9 + 5 + 4 unequal charges on the sphere S² with the Yukawa repulsion exp(−2r)/r

18 classical particles lie on the unit sphere in ℝ³: 9 of kind A with charge q = 1, 5 of kind B with charge q = 2 and 4 of kind C with charge q = 4. A pair at chord distance r has the energy qq′ times exp(−2r)/r. Enclose the lowest total energy E₀.

Bounds are rounded outwards (lower ones down, upper ones up). Unless stated otherwise, gaps come from the printed bounds, and shares of the gap are rounded so that they add up.

Write exp(−2r)/r as f(t), with t = x·y = 1 − r²/2. The zonal polynomials of S² are P₁ = t, P₂ = (3t² − 1)/2, P₃ = (5t³ − 3t)/2, P₄ = (35t⁴ − 30t² + 3)/8, … By the addition theorem, Σ_ij z_i z_j P_k(t_ij) ≥ 0 for any weights z.

First take z = q. Then any h = Σ c_k P_k ≤ f with c₁, c₂, … ≥ 0 gives E₀ ≥ [1225c₀ − 93h(1)]/2, as Σq = 35 and Σq² = 93. That is the Delsarte–Yudin problem for M = 1225/93 ≈ 13.172 equal particles. If their low multipoles vanished, a particle's partners would have Σ t^j = M⟨t^j⟩ − 1, with the uniform average ⟨t^j⟩, that is −1, 3.3907, −1, 1.6344, −1, 0.8817, … The best h of degree m touches f at the nodes t of their Gauss or Radau rule, with weights w, and proves 46.5 Σ w f. The table uses the unrounded t and w.
m | t (w) | f(t) | lower bound
1 | −0.082 (12.17) | 0.03585 | 20.2
2 | −1 (2.97), 0.214 (9.2) | 0.009158, 0.06497 | 29.0
3 | −0.631 (5.77), 0.413 (6.4) | 0.01494, 0.1057 | 35.46
4 | −1 (1.18), −0.416 (5.69), 0.481 (5.3) | 0.009158, 0.02053, 0.1280 | 37.45
5 | −0.888 (2.04), −0.326 (5.12), 0.496 (5.01) | 0.01055, 0.02363, 0.1337 | 37.77

A single h touches f at the same t for all pairs, whatever their charges. Instead give pairs of the kinds a and b their own h_ab = c_ab + Σ G_k[a, b] P_k ≤ f. If the matrices G_k are positive semidefinite, each multipole term T_k = ½ Σ_ij q_i q_j G_k[a_i, a_j] P_k(t_ij) is nonnegative, and E is a constant plus Σ_pairs qq′(f − h_ab) + Σ T_k. A certificate of degree 3, checked in interval arithmetic, is
h_AA = 0.0945 + 0.2043 P₁ + 0.1621 P₂ + 0.1027 P₃
h_AB = 0.09377 + 0.1874 P₁ + 0.1431 P₂ + 0.0792 P₃
h_AC = 0.08944 + 0.1616 P₁ + 0.1134 P₂ + 0.0516 P₃
h_BB = 0.09164 + 0.172 P₁ + 0.1265 P₂ + 0.0613 P₃
h_BC = 0.08603 + 0.1483 P₁ + 0.1001 P₂ + 0.0398 P₃
h_CC = 0.07943 + 0.1279 P₁ + 0.0794 P₂ + 0.026 P₃
The G_k pass an exact positivity test, with determinants 6.3×10⁻¹⁰, 1.9×10⁻⁹, 1.7×10⁻⁹. The constant is qq′c_ab for each pair, less ½q² Σ_k G_k[a, a] for each particle:
E₀ ≥ 36 × 0.0945 + 90 × 0.09377 + 144 × 0.08944 + 40 × 0.09164 + 160 × 0.08603 + 96 × 0.07943 − 4.5 × 0.4691 − 10 × 0.3598 − 32 × 0.2333 = 36.60179.

Semidefinite programs give the best certificates. The middle columns are the dual optimum's nearest shell with at least 0.05 partners, as t (partners), and are uncertified.
degree | A around A | A around B | A around C | B around B | B around C | C around C | lower bound | seconds
1 | 0.013 (8) | −0.017 (9) | −0.073 (9) | −0.047 (4) | −0.105 (5) | −0.165 (3) | 20.4 | 0.09
2 | 0.346 (6.18) | 0.305 (7.63) | 0.226 (6.04) | 0.261 (2.68) | 0.179 (3.7) | 0.089 (2.63) | 29.5 | 0.1
3 | 0.582 (5.21) | 0.529 (3.86) | 0.425 (4.36) | 0.473 (2.55) | 0.363 (2.68) | 0.241 (1.87) | 36.62 | 0.2
5 | 0.748 (3.25) | 0.674 (1.55) | 0.522 (4.05) | 0.593 (2.61) | 0.432 (1.98) | 0.255 (1.6) | 40.603 | 0.3
7 | 0.768 (1.53) | 0.679 (2.29) | 0.574 (4.33) | 0.58 (1.61) | 0.446 (2.33) | 0.306 (0.31) | 41.093 | 0.5
12 | 0.763 (1.02) | 0.685 (2.89) | 0.574 (4.38) | 0.595 (0.77) | 0.463 (2.39) | −0.268 (2.7) | 41.172 | 1.3
20 | 0.763 (1.03) | 0.685 (2.86) | 0.574 (4.39) | 0.595 (0.8) | 0.463 (2.37) | −0.269 (2.71) | 41.172 | 2.1

The best of 800 numerical descents (point group C1) has its nearest pairs in these ranges (up to four in a row).
pairs | t (partners) | energy of all such pairs
A around A | 0.79 to 0.7 (2.67), 0.33 to 0.21 (1.56), 0.14 to 0.03 (0.67), −0.05 (0.22) | 5.307
A around B | 0.69 to 0.61 (1.6), 0.19 to −0.01 (2.2), −0.11 to −0.22 (0.8), −0.32 to −0.49 (2.2) | 5.955
A around C | 0.61 to 0.51 (3.25), 0.13 to −0.05 (2), −0.13 to −0.21 (0.75), −0.36 (0.25) | 11.381
B around B | 0.63 to 0.58 (1.6), −0.16 to −0.24 (1.2), −0.87 to −0.9 (1.2) | 3.438
B around C | 0.53 to 0.44 (2.5), −0.09 to −0.13 (0.75), −0.21 (0.25), −0.37 (0.5) | 12.089
C around C | 0.36 (0.5), −0.2 (0.5), −0.37 to −0.42 (1.5), −0.76 (0.5) | 3.134
So 41.172 ≤ E₀ ≤ 41.304. Relative to the upper bound, the gap is 8.6% with a single h of degree 5, and with matrices 51% at degree 1, 29% at 2, 11% at 3, 1.7% at 5, 0.51% at 7, 0.32% at 12 and 0.32% at 20.

From unrounded values, the last gap comes from T₁ (15%), f − h on BC pairs (12%), f − h on AC pairs (11%), f − h on AA pairs (7%) and other terms, each no larger (55% in all). In the degree-20 certificate, the top eigenvectors of G₁, G₂, …, times the charges, weight a C 2.87, 2.4, 1.81, 1.12, 0.38, −0.41, −1.21, −2.18 times as much as an A, against the charge ratio 4.